Delsarte–Yudin bounds for 64 axes on ℝP⁵ with the Riesz repulsion 1/√r

N = 64 undirected axes in ℝ⁶ act as classical particles. Two at an angle θ have the distance r = sin θ. The energy E sums 1/√r over all 2016 pairs, and E₀ is its minimum.

Bounds are rounded outwards (lower ones down, upper ones up). Gaps come from the printed bounds.

With t = cos²θ, a pair has f(t) = 1/(1 − t)^(1/4). The zonal polynomials of ℝP⁵ are P₁ = (6t − 1)/5, P₂ = (80t² − 48t + 3)/35, P₃ = (112t³ − 120t² + 30t − 1)/21, P₄ = (2304t⁴ − 3584t³ + 1680t² − 240t + 5)/165, … By the addition theorem, each structure factor S_k = 1 + (1/32) Σ_pairs P_k(t) is a sum of squares. For h = Σ c_k P_k,
E = 2048 c₀ − 32 h(1) + Σ_pairs (f − h) + 32 Σ_(k≥1) c_k S_k,
so E₀ ≥ 2048 c₀ − 32 h(1) if h ≤ f and c₁, c₂, … ≥ 0.

Where should h touch f? The uniform moments are ⟨t^j⟩ = 1/6, 1/16, 1/32, 7/384, … If S₁ to S_m vanished, a particle's 63 partners would have Σ t^j = 64⟨t^j⟩ − 1 = 29/3, 3, 1, 1/6, … up to j = m. Rule m, the Gauss or Radau quadrature for these sums, puts w partners at each root t of a polynomial. As f's derivatives are nonnegative, its Hermite interpolant there is an h ≤ f. Each has c_k ≥ 0, and proves E₀ ≥ 32 Σ w f. The last column is the rule's own 1 + Σ w P_(m+1)(t), which no real configuration can make negative. All entries are calculated from the unrounded t and w.
m | polynomial | t (w) | f(t) | lower bound | S_(m+1)
1 | 189t − 29 | 0.153 (63) | 1.043 | 2101.7 | −3.5
2 | t(29t − 9) | 0 (31.85), 9/29 (31.15) | 1.000, 1.097 | 2113.024 | −0.37
3 | 430t² − 153t + 3 | 0.021 (36.41), 0.335 (26.59) | 1.005, 1.107 | 2113.516 | 2.3
At m = 4, the rule has a root outside (0, 1). Rule 3 has S₅ = 0.71, S₆ = 0.34, S₇ = 1.7, S₈ = 0.73, S₉ = 0.98, and nothing negative up to k = 16, so by duality those degrees add nothing.

For an explicit h of degree 3, round the nodes to 0.02, 0.02, 0.33, 0.33 (doubled where h is tangent). Calculated unrounded and shown to 6 decimals, f's divided differences are
order 0: 1.005063, 1.005063, 1.105303, 1.105303
order 1: 0.256394, 0.323353, 0.412426
order 2: 0.215998, 0.287334
order 3: 0.230117
h = 1.005063 + 0.256394(t − 0.02) + 0.215998(t − 0.02)² + 0.230117(t − 0.02)²(t − 0.33)
= 0.999992 + 0.250883t + 0.130854t² + 0.230117t³
= 1.057175 + 0.346408 P₁ + 0.165116 P₂ + 0.043147 P₃.
Here f − h = (t − 0.02)²(t − 0.33)² f⁽⁴⁾(ξ)/24 ≥ 0, h(1) = 1.611846 and E₀ ≥ 2113.51.

The best of 1000 numerical descents has, numerically, 8 kinds of site, with t from 0 to 0.535. Its verified energy gives 2113.516 ≤ E₀ ≤ 2113.664. Random positions average 2136.64, so the correlation energy (the amount that the upper bound saves) is 22.98. Relative to the correlation energy, the gap is 52% at degree 1, 2.8% at 2 and 0.64% at 3.

Of the remaining gap of 0.148, Σ (f − h) supplies 69.6% (all shares are uncertified, and from unrounded values). Here the trial's pairs are assigned to the relaxed optimum's nearest shell in t:
r | partners, relaxed | partners, trial | share of gap
0.815 | 26.6 | 28.72 | 57.7%
0.990 | 36.4 | 34.28 | 11.9%
The S_k supply 30.4%. Forbidding P_k at degree 3 adds the last column to the relative gap. A 0 means zero within the solvers' tolerance.
k | c_k | relaxed S_k | trial S_k | share of gap | loss
1 | 0.347 | 0 | 3.1×10⁻⁵ | 0.2% | 370%
2 | 0.166 | 0 | 0.0026 | 9.3% | 51%
3 | 0.0437 | 0 | 0.022 | 20.9% | 2.1%

No slack term can exceed the gap, so a ground state has every r ≥ 0.39 (by interval bounds on the last f − h; the trial's least is 0.682) and S₁ ≤ 0.148/(32c₁) ≤ 0.014.